Weighted Anderson clusters for the spin-(½, 3/2, ½) Heisenberg triangular tube

Each cell n ∈ ℤ has spins aₙ, bₙ and cₙ of lengths ½, 3/2 and ½ (ħ = 1), and

H = Σₙ [aₙ·aₙ₊₁ + bₙ·bₙ₊₁ + cₙ·cₙ₊₁ + 1.5 (aₙ·bₙ + bₙ·cₙ + aₙ·cₙ)].

Bound the ground-state energy per cell, e, by sharing each coupling among its copies in a finite cluster, equally and then optimally.

Gaps come from the printed, rounded bounds.

If the translates of K add up to H, then e is at least K's lowest level. All bounds are verified and rounded outwards. On the consecutive sites a₁, b₁, c₁, a₂, b₂, c₂ (written a₁…c₂), equal shares give

K = a₁·a₂ + b₁·b₂ + c₁·c₂ + (3/4) (a₁·b₁ + a₂·b₂ + b₁·c₁ + b₂·c₂ + a₁·c₁ + a₂·c₂).

The lowest sectors of K begin at −6.826 for total spin 0 (6 multiplets), −6.004 for 1 (14), −4.409 for 2 (15) and −2.030 for 3 (11). So e ≥ −6.826.

On b₁…b₃, equal shares give

K = a₂·a₃ + (1/2) (b₁·b₂ + b₂·b₃) + c₁·c₂ + (3/4) (a₂·b₂ + a₃·b₃ + b₁·c₁ + b₂·c₂) + (3/2) a₂·c₂.

The lowest sectors of K begin at −5.992 for total spin ½ (29 multiplets), −6.258 for 3/2 (46), −4.959 for 5/2 (45) and −3.172 for 7/2 (32). So e ≥ −6.258.

The lowest multiplet has ⟨a₂·b₂⟩ = −0.90 and ⟨a₃·b₃⟩ = −1.03; ⟨b₁·c₁⟩ = −1.03 and ⟨b₂·c₂⟩ = −0.90. To first order, moving part of a positive coupling to a copy with a higher mean raises the level. Optimizing and rounding gives

K = a₂·a₃ + 0.5 b₁·b₂ + 0.5 b₂·b₃ + c₁·c₂ + 1.25 a₂·b₂ + 0.25 a₃·b₃ + 0.25 b₁·c₁ + 1.25 b₂·c₂ + 1.5 a₂·c₂.

The lowest sectors of K begin at −5.444 for total spin ½, −6.202 for 3/2, −5.427 for 5/2 and −4.376 for 7/2. So e ≥ −6.202.

Matrix-product states of bond dimension χ give e ≤ −5.454 (χ = 2), −5.630 (χ = 4), −5.751 (χ = 8), −5.788 (χ = 16), −5.800 (χ = 32) and −5.802 (χ = 48). For 8 of the 15 clusters tried, picked by their results, the table has the lower bound with equal shares, that level's total spin, and the bound with optimized shares. A gap is the distance to −5.802 as a fraction of |e| ≈ 5.802.

cluster | spins | states | equal shares | total spin | gap | optimized | gap | time
a₁…c₂ | 6 | 256 | −6.826 | 0 | 18% | −6.826 | 18% | 0.01 s
b₁…b₃ | 7 | 1024 | −6.258 | 3/2 | 7.9% | −6.202 | 6.9% | 0.03 s
c₁…a₄ | 8 | 1024 | −6.546 | 0 | 13% | −6.505 | 12% | 0.1 s
a₁…b₃ | 8 | 2048 | −6.233 | 1 | 7.4% | −6.130 | 5.7% | 0.1 s
b₁…c₃ | 8 | 2048 | −6.233 | 1 | 7.4% | −6.130 | 5.7% | 0.2 s
b₁…a₄ | 9 | 4096 | −6.141 | 3/2 | 5.8% | −6.053 | 4.3% | 0.3 s
b₁…b₄ | 10 | 16384 | −6.225 | 0 | 7.3% | −6.033 | 4.0% | 2 s
c₁…a₅ | 11 | 16384 | −6.093 | 3/2 | 5.0% | −6.015 | 3.7% | 2 s

So −6.015 ≤ e ≤ −5.802. The lower bound comes from the row c₁…a₅, whose shares are listed below. Optimized, b₁…a₄ already beats the −6.093 of eleven spins with equal shares. On a₁…b₃ optimizing gains 0.103. With the rest kept equal, reweighting aₙ·aₙ₊₁ and bₙ·bₙ₊₁ alone recovers 4% of the unrounded gain; aₙ·bₙ, bₙ·cₙ and aₙ·cₙ alone, over 99.9% (separate gains need not add up).

On c₁…a₅, the rounded shares below, listed from left to right, prove e ≥ −6.015. At the optimum, some state of the lowest level gives all copies of a term one mean. The means are uncertified.

term | copies' means at equal shares | new shares | common mean at the optimum | trial state
aₙ·aₙ₊₁ | −0.35, −0.32, −0.33 | 0.24, 0.47, 0.29 | −0.327 | −0.309
bₙ·bₙ₊₁ | −2.71, −2.71 | 0.5, 0.5 | −2.637 | −2.451
cₙ·cₙ₊₁ | −0.33, −0.32, −0.35 | 0.29, 0.47, 0.24 | −0.327 | −0.309
aₙ·bₙ | −1.10, −0.93, −1.01 | 0.15, 0.98, 0.37 | −1.019 | −1.022
bₙ·cₙ | −1.01, −0.93, −1.10 | 0.37, 0.98, 0.15 | −1.018 | −1.022
aₙ·cₙ | 0.21, 0.21, 0.21 | 0.25, 1, 0.25 | 0.220 | 0.222

Periodic rings have the uncertified energies per cell −4.7305 for 3 cells (above [−6.015, −5.802]) and −5.9694 for 4 (inside).

With coupling J on aₙ·bₙ, bₙ·cₙ and aₙ·cₙ, the cluster b₁…b₃ has these rounded best shares. The upper bounds use χ ≤ 16.

J | equal-share bound | shares of bₙ·bₙ₊₁ | aₙ·bₙ | bₙ·cₙ | e ≥ | e ≤
0.375 | −4.670 | 0.5, 0.5 | 0.3125, 0.0625 | 0.0625, 0.3125 | −4.662 | −4.009
0.75 | −5.080 | 0.5, 0.5 | 0.6, 0.15 | 0.1, 0.65 | −5.055 | −4.524
2.25 | −7.664 | 0.5, 0.5 | 1.75, 0.5 | 0.5, 1.75 | −7.594 | −7.222
3 | −9.175 | 0.5, 0.5 | 2.5, 0.5 | 0.5, 2.5 | −9.102 | −8.746